Density-matrix bounds for FSO as the S–O bond stretches, (5e, 5o)

The model geometry is Cs, with these bond lengths in Å: S–O 1.47; S–F 1.63. Angle: F–S–O 109°. From there S–O is set to r = 1.47, 1.8, 2.1, 2.5 and 2.9 Å, the pieces moving rigidly. At each point H is the Coulomb Hamiltonian of 5 electrons in the 5 natural orbitals of a ²A″ CASSCF/def2-SVP solution, with 14 inner orbitals (11 a′, 3 a″) kept full. This finite model is defined by its integrals in double precision, and its lower bounds say nothing about the continuum.

Orbitals at 1.47 Å (Cs labels; main atomic weights; outer means beyond the valence shells):
1 (a′): σ(S–O); O 2p 58%, S 3p 31%
2 (a′): σ(S–F); F 2p 68%, S 3p 15%
3 (a″): π*(S–O); S 3p 53%, O 2p 44%
4 (a′): σ*(S–F); S 3p 46%, F 2p 17%, O 2p 12%, non-valence 10%
5 (a′): partly outer

E(r) is H's lowest doublet eigenvalue, in millihartree (mEh) from −571.476 hartree. The correlation energy will mean its depth below Φ, the high-spin determinant of these orbitals with most weight in that state. How do the lower bounds hold up along this path, and what do they prove about its shape?

Energy bounds are rounded outwards (lower ones down, upper ones up). The gaps and percentages that follow come from the printed numbers, and are rounded up where marked ≤.

⟨H⟩ is linear in the one- and two-electron density matrices (the moments), so its minimum under conditions that every state obeys is a lower bound, here certified in interval arithmetic. The minimizing moments are called the optimum. With annihilators a, occupations n = a†a and their total N, ⟨B†B⟩ ≥ 0 for any linear combination B of monomials aa (D), a†a† (Q) or a†a (G). For aaa (T1) or a†aa (T2), the three-electron terms cancel in ⟨B†B + BB†⟩ ≥ 0. With S_z = S = 1/2, the sum rules are ⟨X(N↑ − 3)⟩ = ⟨X(N↓ − 2)⟩ = ⟨XS₊⟩ = 0 for X = 1 or a†a.

Full CI gives the trial state Ψ (²A″), which is numerically exact, so the gaps below are the lower bounds' own slack.
r | natural occupations | weight of Φ | correlation energy | E ≤
1.47 Å | 1.98 1.97 1.00 0.03 0.01 | 0.98 | 43.1 | −43.510
1.8 Å | 1.97 1.93 1.00 0.07 0.03 | 0.95 | 62.6 | −13.341
2.1 Å | 1.97 1.79 1.00 0.21 0.03 | 0.87 | 93.3 | 17.330
2.5 Å | 1.97 1.49 1.00 0.51 0.03 | 0.68 | 151 | 37.577
2.9 Å | 1.97 1.25 1.00 0.75 0.03 | 0.52 | 208 | 43.754
At 2.9 Å, Φ is a poor reference. It may lie well above the Hartree–Fock determinant, which would make the relative gaps there look smaller.

Lower bounds, with each gap as a share of the correlation energy:
r | DQ | DQG | DQG+T1 | DQG+T1+T2
1.47 Å | −56.56 (30%) | −43.623 (0.26%) | −43.517 (0.016%) | −43.511 (≤ 0.0024%)
1.8 Å | −94.0 (129%) | −13.710 (0.59%) | −13.362 (0.034%) | −13.342 (≤ 0.0016%)
2.1 Å | −206 (239%) | 16.813 (0.55%) | 17.288 (0.045%) | 17.329 (≤ 0.0011%)
2.5 Å | −301 (224%) | 37.065 (0.34%) | 37.534 (0.028%) | 37.576 (≤ 0.00067%)
2.9 Å | −358 (193%) | 43.326 (0.21%) | 43.735 (0.0091%) | 43.753 (≤ 0.00049%)
mean seconds | 0.03 | 0.07 | 0.1 | 0.6

Next is the DQG optimum, uncertified. An eigenvalue is the least value of a condition's mean square over B with coefficients of norm 1 (– if above −10⁻⁵).
r | DQG gap | largest difference from Ψ's occupations | T1 eigenvalue | T2 eigenvalue | gap closed by T1
1.47 Å | 0.113 | 0.0001 | −0.00017 | −0.00023 | 94%
1.8 Å | 0.369 | 0.0004 | −0.0013 | −0.0021 | 94%
2.1 Å | 0.517 | 0.0006 | −0.0023 | −0.0037 | 92%
2.5 Å | 0.512 | 0.0008 | −0.0062 | −0.0088 | 92%
2.9 Å | 0.428 | 0.0014 | −0.0097 | −0.012 | 96%

At 1.47 Å, Ψ has the leading weights |22100⟩ 0.977, |20120⟩ 0.0099, |02111⟩ 0.0032 (digits are occupations of that point's natural orbitals, in order). The DQG optimum violates T1, for example on orbitals 1 [σ(S–O)], 2 [σ(S–F)] and 5 [partly outer]. For B = a₅↑a₂↓a₁↓ (braces are anticommutators), {B†, B} = n₁↓n₂↓n₅↑ + (1−n₁↓)(1−n₂↓)(1−n₅↑) = 1 − n₁↓ − n₂↓ − n₅↑ + n₁↓n₂↓ + n₁↓n₅↑ + n₂↓n₅↑ has the mean 0.00002 in Ψ, but −0.00005 in that optimum. Alone, this inequality gains next to nothing.

That optimum also violates T2, for example on orbitals 3 [π*(S–O)] and 4 [σ*(S–F)]. For B = a†₄↓a₃↓a₃↑, {B†, B} = n₃↑n₃↓(1−n₄↓) + (1−n₃↑)(1−n₃↓)n₄↓ = n₄↓ + n₃↑n₃↓ − n₃↑n₄↓ − n₃↓n₄↓ has the rounded mean 0.00000 in Ψ, but −0.00005 in that optimum. Alone, this inequality gains next to nothing.

At 2.1 Å, where the DQG gap is largest in mEh, Ψ has the leading weights |22100⟩ 0.868, |20120⟩ 0.088, |21110⟩ 0.028. The DQG optimum violates T1, for example on orbitals 1 [σ(S–F)] and 3 [O 2pπ]. For B = a₃↓a₃↑a₁↓, {B†, B} = n₁↓n₃↑n₃↓ + (1−n₁↓)(1−n₃↑)(1−n₃↓) = 1 − n₁↓ − n₃↑ − n₃↓ + n₁↓n₃↑ + n₁↓n₃↓ + n₃↑n₃↓ has the rounded mean 0.0000 in Ψ, but −0.0009 in that optimum. Alone, this inequality gives E ≥ 16.816, closing 0.6% of the gap.

At 2.9 Å, Ψ has the leading weights |22100⟩ 0.516, |20120⟩ 0.270, |21110⟩ 0.198. The DQG optimum violates T1, for example on orbitals 1 [σ(S–F)], 2 [σ(S–O)], 4 [σ*(S–O)] and 5 [σ*(S–F)]. Take B₁ = a₅↑a₄↑a₁↓ and B₂ = a₅↑a₂↓a₁↑.
rounded mean of | Ψ | DQG
{B₁†, B₁} = n₁↓n₄↑n₅↑ + (1−n₁↓)(1−n₄↑)(1−n₅↑) = 1 − n₁↓ − n₄↑ − n₅↑ + n₁↓n₄↑ + n₁↓n₅↑ + n₄↑n₅↑ | 0.000 | 0.001
{B₂†, B₂} = n₁↑n₂↓n₅↑ + (1−n₁↑)(1−n₂↓)(1−n₅↑) | 0.000 | 0.000
{B₁†, B₂} = [n₅↑ + (1−n₅↑)]a†₁↓a†₄↑a₂↓a₁↑ = a†₁↓a†₄↑a₂↓a₁↑ | 0.000 | −0.006
In the last column B₂ has a mean square of about zero, which by Cauchy–Schwarz leaves no room for such a cross term. For B = B₁ + B₂, ⟨B†B + BB†⟩ = 0.001 + 0.000 − 2×0.006 = −0.011, against 0.000 in Ψ. Alone, this 2×2 block gives E ≥ 43.366, closing 9.3% of the gap.

One point's lower bound and another's upper bound enclose E(2.9 Å) − E(1.47 Å), which the trial energies put at 87.264.
conditions | at least | at most | width over that
DQG | 43.326 − (−43.510) = 86.836 | 43.754 − (−43.623) = 87.377 | 0.62%
DQG+T1 | 43.735 − (−43.510) = 87.245 | 43.754 − (−43.517) = 87.271 | 0.030%
DQG+T1+T2 | 43.753 − (−43.510) = 87.263 | 43.754 − (−43.511) = 87.265 | 0.0023%
DQG proves that 1.47 Å is the lowest of these points in this orbital space, whereas DQ cannot rule out 1.8 Å, 2.1 Å, 2.5 Å or 2.9 Å.